Choosing moments to bound the energy of an acyclic C₁₁H₁₃ radical in the Pariser–Parr–Pople model

The molecule is C₁₁H₁₃, with the SMILES [CH2]C(=C)C(=C)C=CC=CC=C. Its 11 carbons, numbered in that order, have one π orbital each, and the 10 bonds are 1–2–3, 4–5, 6–7–8–9–10–11, 2–4 and 4–6. The Hamiltonian is H = −t Σ hᵢⱼ + U Σ nᵢ↑nᵢ↓ + Σ Vᵢⱼ(nᵢ − 1)(nⱼ − 1), where hᵢⱼ = Σσ (c†ᵢσ cⱼσ + h.c.) hops along a bond. Here t = 2.4 eV and U = 11.26 eV. The geometry is idealized as flat, with bonds of 1.4 Å and 120° angles; 1–2–4–6, 2–4–6–7, 4–6–7–8, 6–7–8–9, 7–8–9–10 and 8–9–10–11 are trans. The last sum has each pair of atoms once. At r Å apart, Vᵢⱼ is Ohno's form U/√(1 + (Ur/14.4)²) rounded to 0.01 eV, which at the shortest distances gives 7.59 eV at 1.40 Å, 5.25 eV at 2.425 Å and 4.68 eV at 2.80 Å.

E₀ is the lowest energy of this finite lattice model with 11 π electrons. Which of 11 families of constraints raise a lower bound on it most?

Bounds are rounded outwards (lower ones down, upper ones up), and in the table of candidates, shares between 1.5% and 2% are rounded down. Unless stated otherwise, gaps and percentages come from the printed numbers.

The Hückel levels are ±5.018, ±4.215, ±3.099, ±2.090, ±0.822 and 0 eV, so 11 free electrons leave an open shell, with one in the orbital at 0 eV, at a total of −30.49 eV. With the interaction, the best determinant found gives E₀ ≤ −19.946 eV, and a Lanczos vector of spin 1/2 over 213,444 determinants gives E₀ ≤ −21.444 eV. Their difference, 1.498 eV, serves as the correlation energy.

A ground state chosen with total Sᶻ = ½ makes the matrix ⟨A†B⟩ positive semidefinite for A, B in any list of operators, and has ⟨A†(Σnᵢ − 11)⟩ = ⟨A†(Sᶻ − ½)⟩ = 0, so the least ⟨H⟩ under these conditions is a lower bound. The first list has 1, cᵢσ, nᵢ, nᵢ↑nᵢ↓, cᵢ↑cᵢ↓, the spins Sᵢ and their adjoints. Averaging over particle–hole conjugation leaves 462 unknown moments, and the bound is −30.490 eV, which up to rounding is no better than dropping the interaction. No state has the optimal moments found. They make atom 2 empty, single and double with probabilities p₀ = 0.000, p₁ = 1.000 and p₂ = 0.000, for which Cauchy–Schwarz limits √(⟨h₁₂⟩² + ⟨h₂₃⟩² + ⟨h₂₄⟩²) to √(8p₁)(√p₀ + √p₂) = 0.00, yet they have √(1.324² + 1.324² + 0.694²) = 2.00.

At atom 2 the equations of motion are
  [c₂↑, H] = −2.4c₁↑ − 2.4c₃↑ − 2.4c₄↑ + 11.26n₂↓c₂↑ + φc₂↑,
  [n₂↓c₂↑, H] = 11.26n₂↓c₂↑ + φn₂↓c₂↑ − 2.4(n₂↓c₁↑ − S⁻₂c₁↓ + c†₁↓c₂↑c₂↓) − 2.4(n₂↓c₃↑ − S⁻₂c₃↓ + c†₃↓c₂↑c₂↓) − 2.4(n₂↓c₄↑ − S⁻₂c₄↓ + c†₄↓c₂↑c₂↓),
where φ = 7.59(n₁ − 1) + 7.59(n₃ − 1) + 7.59(n₄ − 1) + 5.25(n₅ − 1) + … is the potential of the other atoms.
They suggest some of these 11 candidates, each taken together with adjoints, spin-rotated images and i ↔ j:
- Hubbard operators: nᵢ↓cᵢ↑ on the 11 atoms
- bond hops: c†ᵢσ cⱼσ′ on the 10 bonds
- bond pairs: cᵢσ cⱼσ′ on the 10 bonds
- spin-dressed electrons: Sᶻᵢcⱼ↑ + S⁻ᵢcⱼ↓ on the 10 bonds
- pair-dressed holes: c†ⱼ↓cᵢ↑cᵢ↓ on the 10 bonds
- spin-3/2 operators: S⁺ᵢcⱼ↓ on the 10 bonds
- spin-dressed Hubbard operators: Sᶻᵢ(nⱼ↓ − ½)cⱼ↑ + S⁻ᵢ(nⱼ↑ − ½)cⱼ↓ on the 10 bonds
- distant spin dressings: Sᶻᵢcₖ↑ + S⁻ᵢcₖ↓ on the 11 pairs i, k two bonds apart
- distant hops: c†ᵢσ cₖσ′ on the 11 pairs i, k two bonds apart
- two-site density matrices: ρ ⪰ 0 on the 10 bonds
- three-site density matrices: ρ ⪰ 0 on the 11 connected triples

Each round tries every candidate left. The table gives the share of the remaining gap that it closes, and the best is kept. A row ends when its family is kept. We stop after four rounds. Figures for sets whose bounds aren't printed use unrounded values.

candidate | round 1 | round 2 | round 3 | round 4
Hubbard operators | 59% | 5% | 1.5% | 2%
bond hops | 88%
bond pairs | 39% | 18% | 9% | 3%
spin-dressed electrons | 0% | 17% | 5% | 14%
pair-dressed holes | 34% | 5% | 2% | 0%
spin-3/2 operators | 0% | 0.1% | 0% | 0.4%
spin-dressed Hubbard operators | 0.3% | 0% | 0% | 0%
distant spin dressings | 0% | 1% | 0% | 0.3%
distant hops | 6% | 58%
two-site density matrices | 31% | 1.8% | 1.8% | 0%
three-site density matrices | 62% | 39% | 14%

round | added | moments | largest block | seconds for the kept set | E₀ ≥ | gap/correlation energy
1 | bond hops | 1090 | 42 | 1.5 | −22.544 | 73%
2 | distant hops | 2223 | 64 | 7.7 | −21.906 | 31%
3 | three-site density matrices | 3025 | 64 | 19 | −21.842 | 27%
4 | spin-dressed electrons | 3257 | 64 | 21 | −21.788 | 23%

The spin-dressed electrons work together with the bond hops: they raise the bound by under 0.001 eV in round 1, but by 0.189 eV in round 2. Once the bond hops are in, the gain from three-site density matrices falls from 5.645 eV to 0.433 eV. Leaving one family out of the final set multiplies its gap by 5.9 (bond hops), 1.27 (distant hops), 1.28 (three-site density matrices) and 1.16 (spin-dressed electrons).

Here are some uncertified moments of the optima found, beside the trial state's. Some spin correlations are left out.

moment | round 1 | round 2 | round 4 | trial state
⟨n₁↑n₁↓⟩ | 0.110 | 0.104 | 0.110 | 0.112
⟨n₂↑n₂↓⟩ | 0.188 | 0.189 | 0.200 | 0.199
⟨n₃↑n₃↓⟩ | 0.109 | 0.103 | 0.108 | 0.109
⟨n₄↑n₄↓⟩ | 0.191 | 0.183 | 0.191 | 0.195
⟨n₅↑n₅↓⟩ | 0.135 | 0.134 | 0.139 | 0.152
⟨n₆↑n₆↓⟩ | 0.170 | 0.156 | 0.166 | 0.177
⟨n₇↑n₇↓⟩ | 0.176 | 0.161 | 0.167 | 0.182
⟨h₁₂⟩ | 1.276 | 1.229 | 1.243 | 1.259
⟨h₂₃⟩ | 1.271 | 1.217 | 1.228 | 1.242
⟨h₂₄⟩ | 0.788 | 0.716 | 0.694 | 0.613
⟨h₄₅⟩ | 1.469 | 1.475 | 1.500 | 1.586
⟨h₄₆⟩ | 1.009 | 0.897 | 0.874 | 0.793
⟨h₆₇⟩ | 1.369 | 1.430 | 1.457 | 1.521
⟨h₇₈⟩ | 1.108 | 0.975 | 0.951 | 0.879
⟨S₁·S₂⟩ | – | – | −0.260 | −0.265
⟨S₂·S₃⟩ | – | – | −0.257 | −0.261
⟨S₂·S₄⟩ | – | – | −0.079 | −0.057
⟨S₄·S₅⟩ | – | – | −0.354 | −0.376
⟨S₄·S₆⟩ | – | – | −0.140 | −0.102
⟨S₆·S₇⟩ | – | – | −0.348 | −0.349

With the multipliers checked in interval arithmetic, the families kept give −21.788 ≤ E₀ ≤ −21.444 eV. For the plain Hubbard model on the same graph, in units of t, here is the bracket with the first list and Hubbard operators, and the share of it that one more family closes.

model | Hubbard, U = 1t | Hubbard, U = 2t | Hubbard, U = 4t
E₀ ≤ | −10.312 | −8.384 | −5.745
E₀ ≥ | −10.499 | −8.874 | −6.620
bond hops | 2% | 8% | 12%
bond pairs | 0% | 0% | 0%
spin-dressed electrons | 62% | 61% | 58%
pair-dressed holes | 15% | 10% | 7%
spin-3/2 operators | 2% | 1% | 0.5%
spin-dressed Hubbard operators | 16% | 19% | 27%
distant spin dressings | 54% | 45% | 32%
distant hops | 0% | 0% | 0%
two-site density matrices | 2% | 0.1% | <0.1%
three-site density matrices | 31% | 30% | 33%